Bounds on Be₃¹⁰⁺ (line, R = 0.4 bohr) carried over from other molecules

Two electrons move in the continuum around fixed nuclei: Be(1), Be(2) and Be(3) lie on a line in that order, with spacing R, where R = 0.4. In atomic units Ĥ = h₁ + h₂ + 1/r₁₂, with h = −∇²/2 − 4/r_Be(1) − 4/r_Be(2) − 4/r_Be(3). Energies omit the nuclear repulsion, 2·16/0.4 + 16/0.8 = 100. The point group is D∞h, of whose rotations about the z axis only multiples of 45° are used to sort the states. How well do certified results for other charges and sizes bound the energy E of its lowest singlet and triplet, with no new integral?

Bounds are rounded outwards (lower ones down, upper ones up), with L/κ and its weighted sum rounded down and the cost of missing charge up. Percentages come from the printed numbers.

Let another molecule have the certified lower bound L, and fit on some of these centres when enlarged κ times. Scaling gives κT − ΣZ/r + 1/r₁₂ ≥ L/κ with its charges Z, where T is the kinetic energy. Averaging over equivalent placings shares those charges out. From a library of solved molecules of comparable charge and size, a linear program picks some, with weights w that use no more repulsion than Ĥ has (Σw ≤ 1), and leave a share t = 1 − Σwκ ≥ 0 of T. If charges totalling z are missing once w is rounded down, they and tT are bounded like a hydrogenic atom, which costs z²/t for singlets and 5z²/(8t) for triplets. Then E is at least Σ wL/κ less that cost. Each row names a molecule, its charges and the centres that it is put on, and κ is the first two centres' distance here over that in the molecule (rounded up if irrational).

singlets of diatomics | L | κ | Z at Be(1) | Z at Be(2) | L/κ | w
Ne₂¹⁸⁺ (10, 10) on Be(1), Be(3) | −141.214 | 0.8/0.5 = 1.6 | 10 | 0 | −88.259 | 8/33
BBe⁷⁺ (5, 4) on Be(2), Be(1) | −37.206 | 0.4/0.6 = 2/3 | 2 | 5 | −55.809 | 14/33
B₂⁸⁺ (5, 5) on Be(1), Be(3) | −34.558 | 0.8/1 = 0.8 | 5 | 0 | −43.198 | 0.02
CBe⁸⁺ (6, 4) on Be(2), Be(1) | −54.199 | 0.4/0.4 = 1 | 2 | 6 | −54.199 | 0.31
weighted sum |  | 49337/49500 | 1098/275 | 6569/1650 | −62.7384 | 299/300

With z = 2·2/275 + 31/1650 and t = 163/49500, E ≥ −62.7384 − 0.3375 = −63.0759.

singlets of up to three centres | L | κ | Z at Be(1) | Z at Be(2) | L/κ | w
Li₃⁷⁺ (3, 3, 3) on Be(1), Be(2), Be(3) | −30.263 | 0.4/0.5 = 0.8 | 3 | 3 | −37.829 | 0.672
C₃¹⁶⁺ (6, 6, 6) on Be(1), Be(2), Be(3) | −112.739 | 0.4/0.3 = 4/3 | 6 | 6 | −84.555 | 0.318
O₂¹⁴⁺ (8, 8) on Be(1), Be(3) | −109.081 | 0.8/0.4 = 2 | 8 | 0 | −54.541 | 0.009
weighted sum |  | 0.9796 | 3.996 | 3.924 | −52.8005 | 0.999

With z = 2·0.004 + 0.076 and t = 0.0204, E ≥ −52.8005 − 0.3459 = −53.1464. From above, the library's best singlet trial function for this shape, that of Li₃⁷⁺ (3, 3, 3) on Be(1), Be(2), Be(3), with κ = 0.8, has T ≤ 13.057, 1/r₁₂ ≤ 2.062 and Σ1/r ≥ 4.305 at Be(1)/Be(3) and 6.514 at Be(2), so E ≤ 13.057/0.8² + (2.062 − 8·4.305 − 4·6.514)/0.8 ≤ −52.640.

triplets of diatomics | L | κ | Z at Be(1) | Z at Be(2) | L/κ | w
NeO¹⁶⁺ (10, 8) on Be(2), Be(1) | −137.239 | 0.4/0.25 = 1.6 | 4 | 10 | −85.775 | 10/31
BeLi⁵⁺ (4, 3) on Be(2), Be(1) | −19.152 | 0.4/0.8 = 0.5 | 1.5 | 4 | −38.304 | 6/31
B₂⁸⁺ (5, 5) on Be(1), Be(3) | −34.001 | 0.8/1 = 0.8 | 5 | 0 | −42.502 | 15/31
weighted sum |  | 1 | 4 | 4 | −55.6486 | 1

No charge is missing, so E ≥ −55.6486.

triplets of up to three centres | L | κ | Z at Be(1) | Z at Be(2) | L/κ | w
Li₃⁷⁺ (3, 3, 3) on Be(1), Be(2), Be(3) | −26.389 | 0.4/0.5 = 0.8 | 3 | 3 | −32.987 | 0.672
C₃¹⁶⁺ (6, 6, 6) on Be(1), Be(2), Be(3) | −99.729 | 0.4/0.3 = 4/3 | 6 | 6 | −74.797 | 0.316
ON¹³⁺ (8, 7) on Be(1), Be(3) | −88.512 | 0.8/0.4 = 2 | 7.5 | 0 | −44.256 | 0.011
weighted sum |  | 7357/7500 | 3.9945 | 3.912 | −46.2900 | 0.999

With z = 2·0.0055 + 0.088 and t = 143/7500, E ≥ −46.2900 − 0.3213 = −46.6113. From above, the library's best triplet trial function for this shape, that of Li₃⁷⁺ (3, 3, 3) on Be(1), Be(2), Be(3), with κ = 0.8, has T ≤ 15.271, 1/r₁₂ ≤ 1.279 and Σ1/r ≥ 4.586 at Be(1)/Be(3) and 5.138 at Be(2), so E ≤ 15.271/0.8² + (1.279 − 8·4.586 − 4·5.138)/0.8 ≤ −46.090.

Solving this system directly shows the losses. In brackets is each bound's distance from the direct upper bound, relative to the ionization energy (the ion's ground energy, from a separate trial function, less this level's upper bound: −27.782 + 52.742 = 24.960 for ¹Σg⁺, −27.782 + 46.183 = 18.401 for ³Σu⁺):

spin | direct enclosure | direct, without electron repulsion | carried lower bounds | carried upper bound
singlet | [−52.7428230, −52.7428105] | −55.570 (11%) | −63.0759 (41%), −53.1464 (1.6%) | −52.640 (0.41%)
triplet | [−46.1831537, −46.1831380] | −47.868 (9.2%) | −55.6486 (51%), −46.6113 (2.3%) | −46.090 (0.51%)

The carried bounds alone put the triplet at least 6.0287 above the singlet.